Density-matrix conditions for a triakis tetrahedron in the Hubbard model

The eight sites have one orbital each, and the 18 bonds are 1–2–3–4, 1–3, 1–4, 1–5, 1–6, 1–7, 2–4, 2–5, 2–6, 2–8, 3–5, 3–7, 3–8, 4–6, 4–7 and 4–8. The Hamiltonian is H = −t Σ hᵢⱼ + U Σ nᵢ↑nᵢ↓, where hᵢⱼ = Σσ (c†ᵢσ cⱼσ + h.c.) hops along a bond. Here t = 1 and U = 6, so energies are in units of t.

We bound E₀, the lowest energy of this finite lattice model with seven electrons and any spin, by minimizing ⟨H⟩ under conditions that every two-electron density matrix obeys. The dual solutions are verified in interval arithmetic.

Bounds are rounded outwards (lower ones down, upper ones up). Gaps, gains and their percentages come from the printed numbers.

The one-electron levels are −4.854, −0.618 (three times), 1.618 (three times) and 1.854, so seven free electrons leave an open shell, with five in the three orbitals at −0.618. The best determinant found gives E₀ ≤ −5.802 and a Lanczos vector of spin 1/2 over 3920 determinants gives E₀ ≤ −7.001, a correlation energy of 1.199.

Averaged over spin rotations and the 24 permutations of the sites that preserve H, the one- and two-electron density matrices have 87 distinct entries, which fix ⟨H⟩ and are tied by ⟨Σnᵢ⟩ = 7 and ⟨c†c(Σnᵢ − 7)⟩ = 0. Condition D asks for ⟨A†A⟩ ≥ 0 for every combination A of products cc, which gives blocks of 36 singlet and 28 triplet pairs. Alone, it lets all 21 electron pairs take the ground state of two electrons with the one-body terms divided by 6. That energy is at least −1.4035 for a singlet and −0.9121 for a triplet, so E₀ ≥ 21×(−1.4035) = −29.4735. This puts 6.38 electrons in one orbital.

Q does the same for c†c†, and G for c†c less a constant, with 64 charge and 64 spin operators. T1 and T2 ask for ⟨A†A + AA†⟩ ≥ 0 with A made of ccc or of c†cc, in which three-electron terms cancel; T2 has 512 spin-½ and 224 spin-3/2 operators. Symmetry splits the blocks further.

conditions | largest block | seconds | E₀ ≥ | gap/correlation energy
DQ | 12 | 0.05 | −9.896 | 241%
DG | 16 | 0.08 | −8.344 | 112%
DQG | 16 | 0.1 | −8.254 | 105%
DQG + T1 | 42 | 0.3 | −7.840 | 70%
DQG + T2 terms within a bond | 29 | 0.1 | −8.237 | 103%
DQG + T2 terms on any two sites | 44 | 0.2 | −8.151 | 96%
DQG + T1 + T2 | 128 | 2.3 | −7.628 | 52%
DQG at Sᶻ = ½, without the spin average | 32 | 0.4 | −8.123 | 94%

The optima found violate the missing conditions by these lowest eigenvalues, for A with a unit vector of coefficients over distinct products of spin orbitals.

optimum | Q (singlet, triplet) | G (charge, spin) | T1 (spin ½, 3/2) | T2 (spin ½, 3/2)
D | −2.3, −2.3 | −1.8, −16 | −2.4, −2.4 | −16, −16
DQ | imposed | −0.34, −0.38 | −0.11, −0.075 | −0.43, −0.44
DG | −0.10, ≥ 0 | imposed | −0.16, −0.022 | −0.20, −0.056
DQG | imposed | imposed | −0.056, −0.020 | −0.078, −0.059
DQG + T1 | imposed | imposed | imposed | −0.029, −0.026

A most violated T2 operator at the DQG optimum has 1%, 39% and 60% of its weight on one, two and three sites. Of the 0.626 that T1 and T2 gain together, T1 alone brings 66% and T2 within bonds 3%. Taking one block out of DQG lowers its unrounded bound by 0.569 for D's singlets, 0.408 for G's spin block, 0.089 for Q's singlets, 0.067 for G's charge block and 0.055 for D's triplets, and by under 0.001 for Q's triplets. Some of the uncertified optimal moments compare with the symmetry-averaged trial state's as follows.

moment | DQ | DQG | all five | trial state
⟨n₁⟩ | 0.839 | 0.848 | 0.836 | 0.832
⟨n₅⟩ | 0.911 | 0.902 | 0.914 | 0.918
⟨n₁↑n₁↓⟩ | 0.016 | 0.033 | 0.050 | 0.065
⟨n₅↑n₅↓⟩ | 0.022 | 0.040 | 0.047 | 0.058
⟨h₁₂⟩ | 0.395 | 0.384 | 0.389 | 0.396
⟨h₁₅⟩ | 0.704 | 0.642 | 0.634 | 0.631
⟨S₁·S₂⟩ | −0.068 | −0.022 | −0.023 | −0.013
⟨S₁·S₅⟩ | −0.271 | −0.138 | −0.143 | −0.130
natural occupation 3 | 1.526 | 1.420 | 1.392 | 1.397
natural occupation 4 | 1.526 | 1.420 | 1.392 | 1.397
natural occupation 5 | 0.141 | 0.230 | 0.252 | 0.244

As U varies, the first three rungs give these lower bounds.

U | best determinant | trial spin | E₀ ≤ | DQ | DG | DQG | last gap/correlation energy
−4 | −20.007 | 1/2 | −20.615 | −85.330 | −21.965 | −21.948 | 219%
1 | −11.275 | 1/2 | −11.355 | −11.682 | −11.533 | −11.431 | 95%
2 | −9.796 | 1/2 | −10.122 | −11.030 | −10.523 | −10.394 | 83%
4 | −7.216 | 1/2 | −8.237 | −10.295 | −9.149 | −9.028 | 77%
8 | −4.955 | 1/2 | −6.201 | −9.647 | −7.852 | −7.789 | 127%
16 | −3.454 | 1/2 | −4.756 | −9.195 | −7.040 | −6.998 | 172%